Seven quantum particles joined as a network of 9 bonds: bounds from springs

Seven distinguishable particles of mass 1 move in the two-dimensional continuum at zero total momentum. They are bonded along 12, 13, 15, 23, 24, 26, 34, 36, 67, and H = Σpᵢ²/2mᵢ + Σ_bonds v(r), with ħ = 1. Bound the ground-state energy E for v = −1/r and v = r⁴.

Bounds are rounded outwards (lower ones down, upper ones up), and the constants in their formulas in the safe direction. Percentages come from the printed numbers.

If the kinetic energy is at least Σap², with each p conjugate to its bond, then E is at least the sum of the lowest levels e(a) of ap² + v. The naive split divides each particle's 1/2m equally among its bonds. Any springs kr²/2 on the bonds give a split that wastes nothing: if their ground state has ⟨r²⟩ = D on a bond, then a = kD²/2 and p = Σₗ⟨rₗ·r⟩pₗ/⟨r²⟩ (optimized Hall–Post). In the tables D, a and e are rounded down in turn, and sums count each bond of a row. For k = 1 the normal modes' z = ω² solve (z − 1)(z − 5)(z² − 4z + 2)(z² − 8z + 14) = 0, and are 0.586, 1, 2.59, 3.41, 5, 5.41, so Σω = ΣD ≈ 9.78.
bonds | naive a | D | a
12, 13, 26, 36 | 1/6 + 1/8 = 7/24 | 1.02746 | 0.52783
15, 67 | 1/6 + 1/2 = 2/3 | 1.32428 | 0.87685
23 | 1/8 + 1/8 = 1/4 | 0.89442 | 0.39999
24, 34 | 1/8 + 1/4 = 3/8 | 1.06561 | 0.56776

For v = −1/r, scaling gives e(a) = −1/a. The best springs obey k ∝ 1/D^(3/2), solved by iteration (0.07 s) and rounded.
bond | naive e | e at k = 1 | tuned k | D | a | e
12 (×4) | −3.429 | −1.895 | 0.73 | 1.2112 | 0.5354 | −1.868
15 (×2) | −1.500 | −1.141 | 0.22 | 2.7009 | 0.8024 | −1.247
23 | −4.000 | −2.501 | 1 | 0.9817 | 0.4818 | −2.076
24 (×2) | −2.667 | −1.762 | 0.69 | 1.2594 | 0.5472 | −1.828
Summing over bonds gives E ≥ −26.050 (naive), −15.887 (k = 1) and −15.698 (tuned k). Parabolas α + 1.11 kr²/2 that touch v lie above it, so envelope theory gives Σα + Σω ≤ −11.766 + 7.446 × √1.11, and E ≤ −3.921. A Gaussian with variances sD has ⟨H⟩ ≤ 1.8613/s − 9.5788/√s, so E ≤ −12.323 at s = 0.151. Write it as exp(−ρ²/4s). Any function of this hyperradius ρ sees at most −0.62044∇² − 31.056/ρ in 12 dimensions, the operator that reproduces those terms, so E ≤ −12.847.
Thus −15.698 ≤ E ≤ −12.847. Relative to the best upper bound, the three splits fall short by 103%, 24% and 22%, and the envelope misses by 69%. Tuning the springs closes 6% of the gap left at k = 1.

For v = r⁴, scaling gives e(a) ≥ 2.34482 a^(2/3). The best springs obey k ∝ D, solved by iteration (0.06 s) and rounded.
bond | naive e | e at k = 1 | tuned k | D | a | e
12 (×4) | 1.031 | 1.53145 | 0.84 | 1.12108 | 0.52786 | 1.53151
15 (×2) | 1.789 | 2.14812 | 1 | 1.33180 | 0.88684 | 2.16441
23 | 0.930 | 1.27294 | 0.75 | 0.99380 | 0.37036 | 1.20927
24 (×2) | 1.219 | 1.60775 | 0.87 | 1.15148 | 0.57676 | 1.62469
Summing over bonds gives E ≥ 11.070 (naive), 14.91048 (k = 1) and 14.91351 (tuned k). Parabolas α + 3.05 kr²/2 that touch v lie below it, so envelope theory gives Σα + Σω ≥ −4.011 + 9.179 × √3.05, and E ≥ 12.019. A Gaussian with variances sD has ⟨H⟩ ≤ 2.2949/s + 97.715 s², so E ≤ 15.145 at s = 0.227. Functions of its hyperradius see at most −0.76497∇² + 0.58164 ρ⁴ in 12 dimensions, so E ≤ 15.075.
Thus 14.91351 ≤ E ≤ 15.075. Relative to the best upper bound, the three splits fall short by 27%, 1.1% and 1.1%, and the envelope misses by 20%. Tuning the springs closes 2% of the gap left at k = 1.